Barta's rule for spinless fermions on a graph of six sites and eight bonds

The bonds ⟨ij⟩ are 1–2, 1–3, 2–3, 2–4, 3–4, 3–5, 3–6, 5–6. N fermions have H = Σ [V nᵢnⱼ − t(cᵢ†cⱼ + cⱼ†cᵢ)]. Does Barta's rule, that E₀ ≥ min Hψ/ψ for positive ψ, apply to the lowest level E₀ of the sector named? Enclose that level.
  (a) N = 2; t = 1 on 3–5, 3–6, −1 on 1–2, 2–3, 2–4 and −2 elsewhere; V = −1 on 1–2, 2–4 and −4 elsewhere; odd under the site swap (1 4)(5 6) and even under the site swap (1 4)
  (b) N = 2; t = −1 on 3–5, 3–6 and −2 elsewhere; V = 6 on 5–6, −2 on 1–3, 3–4 and 3 elsewhere; even under the site swap (1 4)(5 6) and even under the site swap (1 4)
  (c) N = 2; t = −1 on 2–3 and 1 elsewhere; V = 2 on 1–3, 3–4, 6 on 1–2, 2–4, 5–6 and 4 elsewhere; even under the site swap (1 4)(5 6) and even under the site swap (1 4)

Bounds are rounded outwards (lower ones down, upper ones up). Percentages come from the rounded numbers as printed.

(a) Label each site by its occupation, and order the creation operators by site. A symmetry relabels them, and reordering gives a sign. The amplitudes (with their weights) are ψ₁ on 100010 (4), ψ₂ on 010010 (2), ψ₃ on 001010 (2), ψ₄ on 000011 (1). Configurations unrelated to these vanish in this sector. The weight w counts the configurations that share an amplitude, up to a sign. H is symmetric for the squared norm Σ wψ², and ⟨H⟩ = Σ wψ(Hψ)/Σ wψ². Now
  (Hψ)₁ = −2ψ₁ + ψ₂ + 2ψ₃
  (Hψ)₂ = 2ψ₁ − 2ψ₂ + ψ₃
  (Hψ)₃ = 4ψ₁ + ψ₂ − 6ψ₃ + ψ₄
  (Hψ)₄ = 2ψ₃ − 4ψ₄
The rule needs every off-diagonal element of H to be negative or zero. Around ψ₂ → ψ₁ → ψ₃ → ψ₂ the elements are 2, 2, 1. An odd number are positive, and changing the signs of amplitudes keeps the elements' product. So they cannot all be made negative, and the rule does not apply.

For an upper bound, ψ = (−4, −1, 12, −6) has Hψ = (31, 6, −95, 48) and ⟨H⟩ = (−496 − 12 − 2280 − 288)/(64 + 2 + 288 + 36) = −1538/195 ≤ −7.8871. Yet (2, 3, 2, 1) goes to (3, 0, 0, 0), from which the rule would give the false E₀ ≥ 0.

Making every off-diagonal element negative can only lower E₀, as replacing ψ by |ψ| shows, and then the rule holds. That matrix maps (4, 3, 11, 6) to (−33, −25, −91, −46), so E₀ ≥ −25/3 ≥ −8.3334. Completing squares keeps the signs:
  ⟨ψ|H + 8|ψ⟩ = (ψ₃ + 2ψ₄)² + (1/3)(8ψ₁ + 2ψ₂ + 3ψ₃)² + (2/3)(2ψ₁ − ψ₂)² + 10ψ₂² ≥ 0,
so E₀ ≥ −8.

Hence −8 ≤ E₀ ≤ −7.8871, a gap of 2.9% of the trial energy's depth below the best unsymmetrized configuration (at −4). Numerically (uncertified) E₀ ≈ −7.8907, so the lower bound has 97% of the slack.

(b) The amplitudes (with their weights) are ψ₁ on 110000 (2), ψ₂ on 101000 (2), ψ₃ on 100010 (4), ψ₄ on 011000 (1), ψ₅ on 010010 (2), ψ₆ on 001010 (2). Now
  (Hψ)₁ = 3ψ₁ + 2ψ₂ − 2ψ₄
  (Hψ)₂ = 2ψ₁ − 2ψ₂ + 2ψ₃ + 2ψ₄
  (Hψ)₃ = ψ₂ + 2ψ₃ + 2ψ₅ + 2ψ₆
  (Hψ)₄ = −4ψ₁ + 4ψ₂ + 3ψ₄ + 2ψ₅
  (Hψ)₅ = 4ψ₃ + ψ₄ + 2ψ₅ + 2ψ₆
  (Hψ)₆ = 4ψ₃ + 2ψ₅ + 5ψ₆
Around ψ₅ → ψ₃ → ψ₆ → ψ₅ the elements are 4, 2, 2, so again the rule does not apply.

For an upper bound, ψ = (−4, 9, −2, −7, 2, 0) has Hψ = (20, −44, 9, 35, −11, −4) and ⟨H⟩ = (−160 − 792 − 72 − 245 − 44)/(32 + 162 + 16 + 49 + 8) = −1313/267 ≤ −4.9176. Yet (2, 2, 3, 1, 1, 1) goes to (8, 8, 12, 5, 17, 19), from which the rule would give the false E₀ ≥ 4.

With its off-diagonal elements made negative, H maps (5, 11, 4, 9, 5, 3) to (−25, −58, −19, −47, −21, −11), so E₀ ≥ −58/11 ≥ −5.2728. Better,
  ⟨ψ|H + 5|ψ⟩ = (4ψ₁ + ψ₂ − ψ₄)² + (1/5)(5ψ₂ + 4ψ₃ + 5ψ₄)² + 2(−2ψ₃ + ψ₄ + ψ₅)² + (4/3)(3ψ₃ + 3ψ₅ + ψ₆)² + (2/15)(6ψ₃ + 5ψ₆)² + (46/3)ψ₆² ≥ 0,
so E₀ ≥ −5.

Hence −5 ≤ E₀ ≤ −4.9176, a gap of 2.8% of the trial energy's depth below the best unsymmetrized configuration (at −2). Numerically E₀ ≈ −4.9302, so the lower bound has 85% of the slack.

(c) Now
  (Hψ)₁ = 6ψ₁ + ψ₂ + ψ₄
  (Hψ)₂ = ψ₁ + 2ψ₂ − 2ψ₃ − ψ₄
  (Hψ)₃ = −ψ₂ − ψ₃ − ψ₅ − ψ₆
  (Hψ)₄ = 2ψ₁ − 2ψ₂ + 4ψ₄ − 2ψ₅
  (Hψ)₅ = −2ψ₃ − ψ₄ − ψ₅ + ψ₆
  (Hψ)₆ = −2ψ₃ + ψ₅ + 3ψ₆
Around ψ₅ → ψ₃ → ψ₆ → ψ₅ the elements are −2, −1, 1, so again the rule does not apply.

For an upper bound, ψ = (−1, 4, 7, 4, 9, 1) has Hψ = (2, −11, −21, −12, −26, −2) and ⟨H⟩ = (−4 − 88 − 588 − 48 − 468 − 4)/(2 + 32 + 196 + 16 + 162 + 2) = −120/41 ≤ −2.9268.

With its off-diagonal elements made negative, H maps (1, 4, 7, 4, 9, 4) to (−2, −11, −24, −12, −31, −11), so E₀ ≥ −31/9 ≥ −3.4445. Better,
  ⟨ψ|H + 3|ψ⟩ = (1/3)(−2ψ₃ + ψ₅ + 6ψ₆)² + (2/9)(9ψ₁ + ψ₂ + ψ₄)² + (1/15)(−6ψ₂ + 10ψ₃ − 5ψ₅)² + 2(−ψ₂ − ψ₄ + ψ₅)² + (1/387)(−38ψ₂ + 43ψ₄)² + (354/215)ψ₂² ≥ 0,
so E₀ ≥ −3.

Hence −3 ≤ E₀ ≤ −2.9268, a gap of 2.5% of the trial energy's depth below the best unsymmetrized configuration (at 0). Numerically E₀ ≈ −2.9289, so the lower bound has 97% of the slack.